Flux 0 or π in the Hubbard model on the zigzag ladder

Spin-½ electrons move on an infinite one-dimensional lattice. The bonds are of two types:
  α (first neighbours): j–(j+1)
  β (second neighbours): j–(j+2)
Each site has four bonds.

  H = −Σ_bonds t T_ij + Σ_sites U d_i,

with T_ij = Σ_σ (c†_iσ c_jσ + h.c.), n_i = n_i↑ + n_i↓ and d_i = n_i↑ n_i↓. Here t = 1 and U = 1. In a second model t has the opposite sign on j–(j+1) and j–(j+2), in every cell. Which has the lower ground-state energy per site e, at n = 1/3, 1/2, 1, 4/3 and 3/2 electrons per site?

Bounds are rounded outwards (lower ones down, upper ones up), and a tiny safety margin can shift even round values. Gaps come from the printed numbers.

Only the product of signs around a ring matters. The mean diagonal element of the k-th power of the matrix −t_ij sums closed walks of k steps. For k = 2 to 5 it is 4, −6, 36 and −100 in the first model, and 4, 6, 36 and 100 in the second, so rings of three sites tell them apart.

Lower bounds come from Anderson's argument. In a symmetry-averaged state equivalent terms have equal means, so one cell of H − μ Σ n_i has the same mean as any cluster operator h with the same total coefficient for each type of term. That mean is at least the lowest level of h over all particle numbers. In the second model the symmetries may change signs of c, so within a type a hopping on a reversed bond counts with a minus sign. The coefficients are optimized on the sites 0 1 2 3, and then on 0 1 2 3 4 5 6 7, there with T_ij and S_i·S_j allowed on further pairs (S_i the spin at i), in 6 s a point. Upper bounds are from matrix-product states of bond dimension up to 56. The gap between the two is given relative to the energy that the upper bound gains over uncorrelated sites, filled at random so as to minimize just the on-site terms.

For the first model at n = 1, with sites numbered from 1 as listed, the coefficients on four sites, at μ = 0.59, round to
  h = −0.91(T_12 + T_34)/2 − 0.09 T_23 − (T_13 + T_24)/2 + 0.32(d_1 + d_4)/2 + 0.68(d_2 + d_3)/2 − 0.14(n_1 + n_4)/2 − 0.45(n_2 + n_3)/2.
With 0, 1, 2, … electrons the lowest levels are about 0.00, −1.16, −2.25, −2.333, −2.379, −2.30, −2.15, −1.19, −0.18. The proved minimum gives e ≥ −2.3793 + 0.59 ≥ −1.790.

For the second, the coefficients on four sites, at μ = 0.37, round to
  h = 0.91(T_12 + T_34)/2 + 0.09 T_23 + (T_13 + T_24)/2 + 0.32(d_1 + d_4)/2 + 0.68(d_2 + d_3)/2 − 0.16(n_1 + n_4)/2 − 0.21(n_2 + n_3)/2.
The levels are about 0.00, −1.00, −1.95, −2.09, −2.159, −2.10, −2.01, −0.91, 0.26. The proved minimum gives e ≥ −2.1593 + 0.37 ≥ −1.790.

The table's other lower bounds, including all those on 8 sites, come from separate certificates that are not shown. Unless stated otherwise, what follows uses the better lower bound in each row.
n | model | lower bound, 4 sites | lower bound, 8 sites | upper bound | uncorrelated sites | gap
1/3 | first | −1.315 | −1.216 | −1.162 | 0 | 4.6%
1/3 | second | −0.751 | −0.732 | −0.695 | 0 | 5.3%
1/2 | first | −1.942 | −1.574 | −1.478 | 0 | 6.5%
1/2 | second | −1.107 | −1.044 | −0.969 | 0 | 7.7%
1 | first | −1.790 | −1.470 | −1.335 | 0 | 10%
1 | second | −1.790 | −1.470 | −1.335 | 0 | 10%
4/3 | first | −1.088 | −0.916 | −0.839 | 0.333 | 6.6%
4/3 | second | −1.569 | −1.290 | −1.216 | 0.333 | 4.8%
3/2 | first | −0.607 | −0.544 | −0.469 | 0.500 | 7.7%
3/2 | second | −1.442 | −1.074 | −0.978 | 0.500 | 6.5%

The second energy minus the first lies, at
  n = 1/3: between −0.732 + 1.162 = 0.43 and −0.695 + 1.216 = 0.521, so the first model is lower.
  n = 1/2: between −1.044 + 1.478 = 0.434 and −0.969 + 1.574 = 0.605, so the first model is lower.
  n = 1: between −1.470 + 1.335 = −0.135 and −1.335 + 1.470 = 0.135, so these bounds do not decide. The energies are in fact equal: up to signs of c the second model reverses every t, and so does particle–hole conjugation.
  n = 4/3: between −1.290 + 0.839 = −0.451 and −1.216 + 0.916 = −0.3, so the second model is lower.
  n = 3/2: between −1.074 + 0.469 = −0.605 and −0.978 + 0.544 = −0.434, so the second model is lower.
The 4-site bounds already decide n = 1/3, 1/2, 4/3 and 3/2. By continuity the two energies cross between n = 1/2 and 4/3.